The order of the low levels of H₅³⁺ (trigonal bipyramid, R = 2 bohr)

Two electrons move in the continuum around fixed nuclei: H(1) and H(2) are the poles of a trigonal bipyramid with every edge R, and H(3), H(4) and H(5) go round its equator, where R = 2. In atomic units Ĥ = h₁ + h₂ + 1/r₁₂, with h = −∇²/2 − 1/r_H(1) − 1/r_H(2) − 1/r_H(3) − 1/r_H(4) − 1/r_H(5). Energies omit the nuclear repulsion, 9·1/2 + 1/3.266 ≈ 4.806. The point group is D3h, with H(1) at (0, 0, 1.63) and H(3) at (1.15, 0, 0) and the others placed by symmetry. Levels are numbered 1¹A₁′, 2¹A₁′, … in each sector. How much of their order can be proved?

Bounds are rounded outwards (lower ones down, upper ones up). Gaps come from the printed numbers.

The states of h below −0.59 are counted by the eigenvalues above 1 of its Birman–Schwinger kernel. Expanding that in 1425 Sturmians, with a bound on the rest, shows that eigenvalue number 30 is at most 0.962, so there are only 29: 6×a₁′ + 4×a₂″ + 6×e′ + 3×e″ + a₂′. Gaussian orbitals |i⟩ approximate those, and a₂″ + a₁′ + e″ + e′ more allow for correlation. Bounds on their residuals prove h ≥ Σ eᵢ|i⟩⟨i| − 0.59(1 − P), where P projects on all 35. These are the main ones used below, with their radius about the centre of charge, their mean inverse distance from each kind of centre (which shows where they sit) and their e:

orbital | √⟨r²⟩ | ⟨1/r_H(1)⟩ | ⟨1/r_H(3)⟩ | e
1a₁′ | 1.36 | 0.62 | 0.78 | −2.8688
1a₂″ | 1.87 | 0.81 | 0.53 | −2.1615
1e′ | 1.75 | 0.48 | 0.75 | −2.0430
2a₁′ | 2.21 | 0.75 | 0.52 | −1.6351
3a₁′ | 2.8 | 0.39 | 0.44 | −1.3402
1e″ | 2.7 | 0.44 | 0.42 | −1.2351
2e′ | 2.6 | 0.38 | 0.48 | −1.2276
2a₂″ | 3.7 | 0.38 | 0.32 | −1.0451
3e′ | 3.6 | 0.31 | 0.37 | −1.0245

Without repulsion a configuration has its bare energy, the sum of its e. A state with an electron outside P is only known to lie above −2.8688 − 0.59 = −3.4588, a ceiling on every bound from these orbitals. Bazley's projection restores part of the repulsion: by Cauchy–Schwarz, 1/r₁₂ is at least the operator that is (Q r₁₂ Q)⁻¹ on a set Q of configurations and 0 elsewhere, so that replacement lowers every level. Here Q holds all 1225 products, and the true Ĥ in the same space gives upper bounds (23 s). Each gap is relative to the level's distance below the one-electron ion at −2.868.

level | leading configuration (uncertified) | its bare energy | lower | upper | gap
1¹A₁′ | (1a₁′)² 96% | −2.8688 − 2.8688 = −5.7376 | −5.109 | −5.081 | 1.3%
1³A₂″ | 1a₁′ 1a₂″ 98% | −2.8688 − 2.1615 = −5.0303 | −4.595 | −4.584 | 0.64%
1³E′ | 1a₁′ 1e′ 98% | −2.8688 − 2.0430 = −4.9118 | −4.454 | −4.440 | 0.89%
1¹A₂″ | 1a₁′ 1a₂″ 95% | −2.8688 − 2.1615 = −5.0303 | −4.434 | −4.395 | 2.6%
1¹E′ | 1a₁′ 1e′ 93% | −2.8688 − 2.0430 = −4.9118 | −4.298 | −4.253 | 3.2%
1³A₁′ | 1a₁′ 2a₁′ 97% | −2.8688 − 1.6351 = −4.5039 | −4.077 | −4.055 | 1.9%
2¹A₁′ | 1a₁′ 2a₁′ 73% | −2.8688 − 1.6351 = −4.5039 | −4.074 | −4.049 | 2.1%
2³A₁′ | 1a₁′ 3a₁′ 95% | −2.8688 − 1.3402 = −4.2090 | −3.847 | −3.836 | 1.1%
3¹A₁′ | 1a₁′ 3a₁′ 78% | −2.8688 − 1.3402 = −4.2090 | −3.820 | −3.797 | 2.5%
1¹E″ | 1a₂″ 1e′ 58% | −2.1615 − 2.0430 = −4.2045 | −3.806 | −3.798 | 0.86%
1³E″ | 1a₂″ 1e′ 97% | −2.1615 − 2.0430 = −4.2045 | −3.766 | −3.752 | 1.6%
4¹A₁′ | (1a₂″)² 64% | −2.1615 − 2.1615 = −4.3230 | −3.759 | −3.699 | 7.2%
2¹E′ | 1a₁′ 2e′ 73% | −2.8688 − 1.2276 = −4.0964 | −3.742 | −3.732 | 1.2%
2³E″ | 1a₁′ 1e″ 94% | −2.8688 − 1.2351 = −4.1039 | −3.730 | −3.717 | 1.5%
2³E′ | 1a₁′ 2e′ 94% | −2.8688 − 1.2276 = −4.0964 | −3.717 | −3.704 | 1.6%
2¹E″ | 1a₁′ 1e″ 51% | −2.8688 − 1.2351 = −4.1039 | −3.654 | −3.625 | 3.8%
1³A₂′ | (1e′)² 98% | −2.0430 − 2.0430 = −4.0860 | −3.647 | −3.630 | 2.2%
2³A₂″ | 1a₁′ 2a₂″ 94% | −2.8688 − 1.0451 = −3.9139 | −3.626 | −3.612 | 1.9%
2¹A₂″ | 1a₁′ 2a₂″ 88% | −2.8688 − 1.0451 = −3.9139 | −3.613 | −3.588 | 3.5%
3³E′ | 1a₁′ 3e′ 93% | −2.8688 − 1.0245 = −3.8933 | −3.600 | −3.585 | 2.1%
3¹E′ | 1a₁′ 3e′ 85% | −2.8688 − 1.0245 = −3.8933 | −3.587 | −3.561 | 3.8%
4¹E′ | (1e′)² 63% | −2.0430 − 2.0430 = −4.0860 | −3.554 | −3.519 | 5.4%

The same calculation puts every other level at −3.514 or above, so exactly 6·1 + 6·2 + 5·3 + 5·6 = 63 states lie lower, counting each level's spin and spatial degeneracy. The proved order is 1¹A₁′ < 1³A₂″ < 1³E′ < 1¹A₂″ < 1¹E′ < {1³A₁′, 2¹A₁′} < 2³A₁′ < {3¹A₁′, 1¹E″} < {1³E″, 4¹A₁′, 2¹E′, 2³E″, 2³E′} < {2¹E″, 1³A₂′, 2³A₂″, 2¹A₂″, 3³E′, 3¹E′} < 4¹E′, with chains of overlapping enclosures in braces. Within braces, 1³E″ lies below 2¹E′; 2¹E′ lies below 2³E″ and 2³E′; 2¹E″ lies below 2¹A₂″ and 3³E′; 1³A₂′ lies below 2³A₂″ and 2¹A₂″; 2³A₂″ lies below 3³E′ and 3¹E′; 2¹A₂″ lies below 3¹E′. Repulsion puts 3¹E′ below 4¹E′, although 1a₁′ 3e′ starts 0.1927 above (1e′)².

Separate Temple–Lehmann bounds with correlated Gaussians narrow 1¹A₁′ to [−5.0858891, −5.0858748], 1³A₂″ to [−4.5857863, −4.5857712], 1³E′ to [−4.4428287, −4.4427660], 2¹A₁′ to [−4.0569, −4.0551], 3¹A₁′ to [−3.8060, −3.8032] and 4¹A₁′ to [−3.7207, −3.7149]. That sharpens the order to 1¹A₁′ < 1³A₂″ < 1³E′ < 1¹A₂″ < 1¹E′ < {1³A₁′, 2¹A₁′} < 2³A₁′ < {3¹A₁′, 1¹E″} < 1³E″ < 2¹E′ < {2³E″, 4¹A₁′, 2³E′} < {2¹E″, 1³A₂′, 2³A₂″, 2¹A₂″, 3³E′, 3¹E′} < 4¹E′. Within braces, 2¹E″ lies below 2¹A₂″ and 3³E′; 1³A₂′ lies below 2³A₂″ and 2¹A₂″; 2³A₂″ lies below 3³E′ and 3¹E′; 2¹A₂″ lies below 3¹E′.

Where one configuration makes up at least half of both a triplet and a singlet of the same symmetry, the best of these enclosures test Hund's rule. The means are those of the pure configuration in each spin:

configuration | levels | ⟨r₁₂⟩ | ⟨1/r₁₂⟩ | singlet − triplet | lower level
1a₁′ 1a₂″ | 1³A₂″, 1¹A₂″ | 2.46, 1.83 | 0.462, 0.699 | [0.1517712, 0.1907863] | triplet
1a₁′ 1e′ | 1³E′, 1¹E′ | 2.33, 1.77 | 0.487, 0.739 | [0.1447660, 0.1898287] | triplet
1a₁′ 2a₁′ | 1³A₁′, 2¹A₁′ | 2.45, 2.36 | 0.465, 0.577 | [−0.0019, 0.0219] | undecided
1a₁′ 3a₁′ | 2³A₁′, 3¹A₁′ | 2.94, 2.87 | 0.393, 0.478 | [0.0300, 0.0438] | triplet
1a₂″ 1e′ | 1³E″, 1¹E″ | 2.43, 2.39 | 0.469, 0.513 | [−0.054, −0.032] | singlet
1a₁′ 1e″ | 2³E″, 2¹E″ | 2.83, 2.79 | 0.410, 0.451 | [0.063, 0.105] | triplet
1a₁′ 2e′ | 2³E′, 2¹E′ | 2.78, 2.74 | 0.419, 0.464 | [−0.038, −0.015] | singlet
1a₁′ 2a₂″ | 2³A₂″, 2¹A₂″ | 3.71, 3.68 | 0.320, 0.357 | [−0.001, 0.038] | undecided
1a₁′ 3e′ | 3³E′, 3¹E′ | 3.66, 3.63 | 0.325, 0.362 | [−0.002, 0.039] | undecided